Two electrons on a ring with a barrier

Two electrons (ħ = m = 1) move in the continuum on a ring of circumference 16, with −8 ≤ x ≤ 8, in the potential v(x) = 2χ[−0.5, 0.5], where χ is 1 on its interval and 0 elsewhere. They have the softened Coulomb repulsion w(r) = 2/√(r² + 0.0625) along the chord r = (16/π)|sin(πΔx/16)|. E is the lowest singlet without flux. What does a flux Φ of half a quantum do?

Bounds, including those on w and one-electron levels, are rounded outwards (lower ones down, upper ones up). Tabulated gaps come from the printed numbers.

The lowest one-electron levels are:
Φ | orbital | free wavenumber | energy to first order in v | certified at least
0 | 1 | 0 | 0 + 0.125 | 0.018
0 | 2, 3 | ±(1/8)π | 0.077 + 0.125 ± 0.122 | 0.079, 0.166
0 | 4, 5 | ±(1/4)π | 0.308 + 0.125 ± 0.113 | 0.317, 0.460
½ | 1, 2 | ±(1/16)π | 0.019 + 0.125 ± 0.124 | 0.019, 0.074
Dropping w gives E ≥ 2 × 0.018 = 0.036, and w ≥ w(16/π) ≥ 0.392 raises that to 0.428.

A preliminary trial state gives E ≤ 0.55. Bazley's inequality w ≥ P[P(w + c)⁻¹P]⁻¹P − c holds for any projection P and shift c > 0. If P keeps the orbital products with energy under the cutoff 0.55 + c, all others stay at or above 0.55, and a finite matrix gives the bound. For the orbitals (1,1) alone, ⟨w⟩ ≈ 1.383 would become 1/0.6381 − 0.7 ≈ 0.867 at c = 0.7. The cutoff 1.25 keeps 24 singlets and gives 0.549. The best trial state's main configurations in the first eight orbitals have these uncertified weights.
orbitals | energy | in that matrix's lowest state | in the best trial state
(1,1) | 2 × 0.018 = 0.036 | 0.4190 | 0.4189
(2,2) | 2 × 0.079 = 0.158 | 0.3782 | 0.3783
(1,3) | 0.018 + 0.166 = 0.184 | 0.1923 | 0.1923
(3,3) | 2 × 0.166 = 0.332 | 0.0048 | 0.0048
(3,5) | 0.166 + 0.460 = 0.626 | 0.0025 | 0.0026
(4,4) | 2 × 0.317 = 0.634 | 0.0017 | 0.0017
(2,4) | 0.079 + 0.317 = 0.396 | 0.0008 | 0.0008
all others | – | 0.0007 | 0.0006

Rayleigh–Ritz gives upper bounds, and gaps are relative to w's effect, 0.513.
c | cutoff | states | lower | upper | gap | time
0.7 | 1.25 | 24 | 0.549322 | 0.549371 | 0.0096% | 80 ms
3 | 3.55 | 72 | 0.5493303 | 0.5493397 | 0.0018% | 90 ms
10 | 10.55 | 219 | 0.5493311 | 0.5493386 | 0.0015% | 0.18 s
At the fixed cutoff 3.55, c = 0.15 gives 0.5493278, c = 1.5 gives 0.5493295, c = 3 gives 0.5493303 and c = 3.3 gives only the omitted states' 3.55 − 3.3 = 0.25. Altogether 0.5493311 ≤ E ≤ 0.5493386. Even without w, the enclosures of the orbital energies would leave a gap of 2.9×10⁻⁶.

The same method encloses the other states.
state | bound without w | main orbitals and weight | lower | upper | minus E
lowest triplet at Φ = 0 | 0.097 | (1,2), 89% | 0.552544 | 0.552559 | [0.0032054, 0.0032279]
lowest singlet at Φ = ½ | 0.038 | (2,2), 40% | 0.5525003 | 0.5525076 | [0.0031617, 0.0031765]
lowest triplet at Φ = ½ | 0.093 | (1,2), 89% | 0.549377 | 0.549393 | [0.0000384, 0.0000619]
The flux raises the ground state by between 0.0000384 and 0.0000619. The ground state is a singlet at Φ = 0 and a triplet at Φ = ½.

Other repulsions give:
w | ground state at Φ = 0 | at Φ = ½ | shift
0.2/√(r² + 0.0625) | singlet [0.12983, 0.12985] | singlet [0.13388, 0.13390] | [0.00403, 0.00407]
0.5/√(r² + 0.0625) | singlet [0.21210, 0.21211] | triplet [0.21533, 0.21535] | [0.00322, 0.00325]
1/√(r² + 0.0625) | singlet [0.32900, 0.32901] | triplet [0.32958, 0.32960] | [0.00057, 0.00060]
3/√(r² + 0.0625) | singlet [0.76380, 0.76382] | triplet [0.76381, 0.76382] | [−0.00001, 0.00002]